The first gap of a non-separable two-dimensional optical lattice, without searching the zone

An atom in the infinite continuum has H = −(∂x² + 0.75∂y²) + V, of period 2π in each coordinate, with

V = −0.8 C₁ − C₂ + 0.3 C₃
C₁ = cos x
C₂ = cos y
C₃ = cos 2x cos y

All quantities are dimensionless, and Eₙ(k) is the nth Bloch level. Bound Δ = min E₂(k) − max E₁(k).

Bounds are rounded outwards (lower ones down, upper ones up). Percentages and bounds on Δ come from the printed numbers.

First compare with separable potentials. For factors in [−1, 1], a product falls short of 1 by at most the sum of their shortfalls, and is at most the mean of their squares. Both bounds are exact at the origin:

−1 + cos 2x + cos y ≤ C₃ ≤ 1/2 + (1/4) cos 4x + (1/4) cos 2y
V ≥ V₋ = −0.3 − 0.8 cos x + 0.3 cos 2x − 0.7 cos y
V ≤ V₊ = 0.15 − 0.8 cos x + 0.075 cos 4x − cos y + 0.075 cos 2y

Their bands are sums of one-dimensional bands, whose edges are periodic or antiperiodic levels. Leaving out the constants:

axis | V₋: band 1 starts above | V₋: band 2 starts above | V₊: band 1 ends below
x | −0.233 | 0.478 | −0.215
y | −0.254 | 0.437 | −0.415

So E₁ ≤ 0.15 − 0.215 − 0.415 = −0.48 and, exciting along y, E₂ ≥ −0.3 − 0.233 + 0.437 = −0.096. That proves Δ ≥ 0.384.

Next put walls at x, y = ±π. Every Bloch state is allowed by free (Neumann) walls, and every state within hard (Dirichlet) walls obeys any Bloch condition. So at all k, E₂ is at least the second free level N₂, and E₁ at most the first hard level D₁. The box's states separate by parity. Term by term V ≥ −(0.8×1 + 1×1 + 0.3×1) = −2.1, and subdividing the cell proves V ≥ v = −1.57.

The factor cosⁿ(x/2) vanishes on the walls, and has ⟨−∂x²⟩ = n²/(8n − 4) and ⟨cos hx⟩ = n!²/[(n − h)!(n + h)!]. The product with n = 2 and 2 has kinetic energy 1/3 + 1/4, and ⟨C₁⟩ = 2/3, ⟨C₂⟩ = 2/3 and ⟨C₃⟩ = 1/9. So D₁ ≤ −0.583, which with the bound from V₋ gives Δ ≥ 0.487.

N₂ is the least of the second all-even free level and the other parities' lowest ones. To see how one is bounded, take the lowest that is odd only in x.

function | kinetic energy t | mean square
f₁ = sin(x/2) | 0.25 | 1/2
f₂ = sin(x/2) cos y | 1 | 1/4
f₃ = sin(3x/2) | 2.25 | 1/2
f₄ = sin(3x/2) cos y | 3 | 1/4
f₅ = sin(x/2) cos 2y | 3.25 | 1/4
f₆ = sin(3x/2) cos 2y | 5.25 | 1/4
f₇ = sin(5x/2) | 6.25 | 1/2
f₈ = sin(5x/2) cos y | 7 | 1/4
f₉ = sin(5x/2) cos 2y | 9.25 | 1/4

C₁f₁ = −(1/2) f₁ + (1/2) f₃
C₂f₁ = f₂
C₃f₁ = −(1/2) f₄ + (1/2) f₈
Vf₁ = 0.4 f₁ − f₂ − 0.4 f₃ − 0.15 f₄ + 0.15 f₈
C₁f₂ = −(1/2) f₂ + (1/2) f₄
C₂f₂ = (1/2) f₁ + (1/2) f₅
C₃f₂ = −(1/4) f₃ − (1/4) f₆ + (1/4) f₇ + (1/4) f₉
Vf₂ = −0.5 f₁ + 0.4 f₂ − 0.075 f₃ − 0.4 f₄ − 0.5 f₅ − 0.075 f₆ + 0.075 f₇ + 0.075 f₉

Orthogonal to f₁ and f₂, H ≥ t + v ≥ 2.25 − 1.57 = 0.68. So E = −0.09 is a lower bound if the Schur complement of H − E on f₁ and f₂ is nonnegative. Each other function lowers that by at most the product of its couplings over t + v − E, which leaves 1/2 × [[a, b], [b, c]], with
a = 0.74 − 0.16/0.77 − 0.01125/1.52 − 0.01125/5.52 ≥ 0.522
c = 0.745 − 0.005625/0.77 − 0.08/1.52 − 0.125/1.77 − 0.0028125/3.77 − 0.005625/4.77 − 0.0028125/7.77 ≥ 0.612
|b| = |−0.5 − 0.03/0.77 − 0.03/1.52| ≤ 0.559
As a > 0 and ac ≥ b², this level is at least −0.09. That is above the −0.096 from V₋.

In large bases of sines and cosines, Ritz's method and a Schur complement, with V ≥ −1.57 on the omitted functions, give:

walls | first function | its energy | lowest level | second level
free | 1 | 0 | [−0.687, −0.686] | [0.774, 0.775]
free | sin(y/2) | 0.6875 | [0.204, 0.205] | –
free | sin(x/2) | 0.65 | [0.05859, 0.05860] | –
free | sin(x/2) sin(y/2) | 1.3375 | [1.024, 1.025] | –
hard | cos(x/2) cos(y/2) | −0.4625 | [−0.62030, −0.62029] | –

So N₂ ≥ 0.05859, from the sin(x/2) level, D₁ ≤ −0.62029, and Δ ≥ 0.67888. Conversely, E₂ ≤ 0.05860 at k = (1/2, 0) and E₁ ≥ −0.62030 at (1/2, 1/2), so Δ ≤ 0.67890. Reflected in the walls, a box's states are Bloch states, and here the walls lose nothing within the precision. Smaller bases, with at least one function for each level, fall short of that upper bound on Δ as follows.

kinetic energy up to | free functions | N₂ ≥ | D₁ ≤ | Δ ≥ | relative shortfall | time
1 | 7 | −0.69 | −0.46 | −0.23 | 134% | 33 ms
2.5 | 13 | −0.04 | −0.61 | 0.57 | 16% | 64 ms
5 | 24 | 0.0564 | −0.6193 | 0.6757 | 0.47% | 23 ms
10 | 44 | 0.05858 | −0.62023 | 0.67881 | 0.013% | 24 ms
20 | 82 | 0.05859 | −0.62029 | 0.67888 | 0.0029% | 26 ms

Moving one pair of walls to 0 and 2π gives N₂ ≥ −0.635 and D₁ ≤ 0.07 for x; N₂ ≥ −0.673 and D₁ ≤ 0.251 for y. Each of these fails to separate the bands.